Ground-state positivity for the Ising model in a tilted field on a square

Each site has a spin ½ with Pauli matrices X, Y, Z, and a string is a product of these. Without a trial state, bound ⟨O⟩ from below in every ground state, for
  H = −Z₁Z₂ − Z₁Z₄ − Z₂Z₃ − Z₃Z₄ − 3X₁ − 3X₂ − 3X₃ − 3X₄ − 2Z₁ − 2Z₂ − 2Z₃ − 2Z₄
    O = X₁

Lower bounds are rounded down. Percentages come from the rounded numbers as printed.

No operator A can lower a ground state's energy E₀, so ⟨A†[H, A]⟩ = ⟨A†(H − E₀)A⟩ ≥ 0. Write Re for the Hermitian part. A commutator with H has mean 0 in any eigenstate. Take
  A₁ = 6Y₁ + 11iZ₁ + iX₁
    [H, A₁] = 12iX₁Z₂ + 2Y₁Z₂ + 12iX₁Z₄ + 2Y₁Z₄ − 36iZ₁ − 62Y₁ + 24iX₁
    Re(A₁†[H, A₁]) = −744 + 74Z₁Z₂ + 24Z₂ + 74Z₁Z₄ + 24Z₄ + 898X₁ + 82Z₁ − 22X₁Z₂ − 22X₁Z₄
  i[H, Y₁]/2 = −X₁Z₂ − X₁Z₄ + 3Z₁ − 2X₁, whose mean is 0
Let W = Re(A₁†[H, A₁]) − 27(i[H, Y₁]/2), and compare it with O term by term:
operator | coefficient in W | in 952·O
X₁ | 898 − 27·(−2) = 952 | 952
Z₁Z₂ | 74 | 0
Z₂ | 24 | 0
Z₁Z₄ | 74 | 0
Z₄ | 24 | 0
Z₁ | 82 − 27·3 = 1 | 0
X₁Z₂ | −22 − 27·(−1) = 5 | 0
X₁Z₄ | −22 − 27·(−1) = 5 | 0
1 | −744 | 0
So 952·O = W + 744 − 74Z₁Z₂ − 24Z₂ − 74Z₁Z₄ − 24Z₄ − Z₁ − 5X₁Z₂ − 5X₁Z₄. As ⟨W⟩ ≥ 0 and no string's mean exceeds 1 in size, ⟨O⟩ ≥ (744 − 74 − 24 − 74 − 24 − 1 − 5 − 5)/952 = 537/952 ≥ 0.5640.

Numerically (uncertified) the mean is 0.657, of which the bound proves 86%.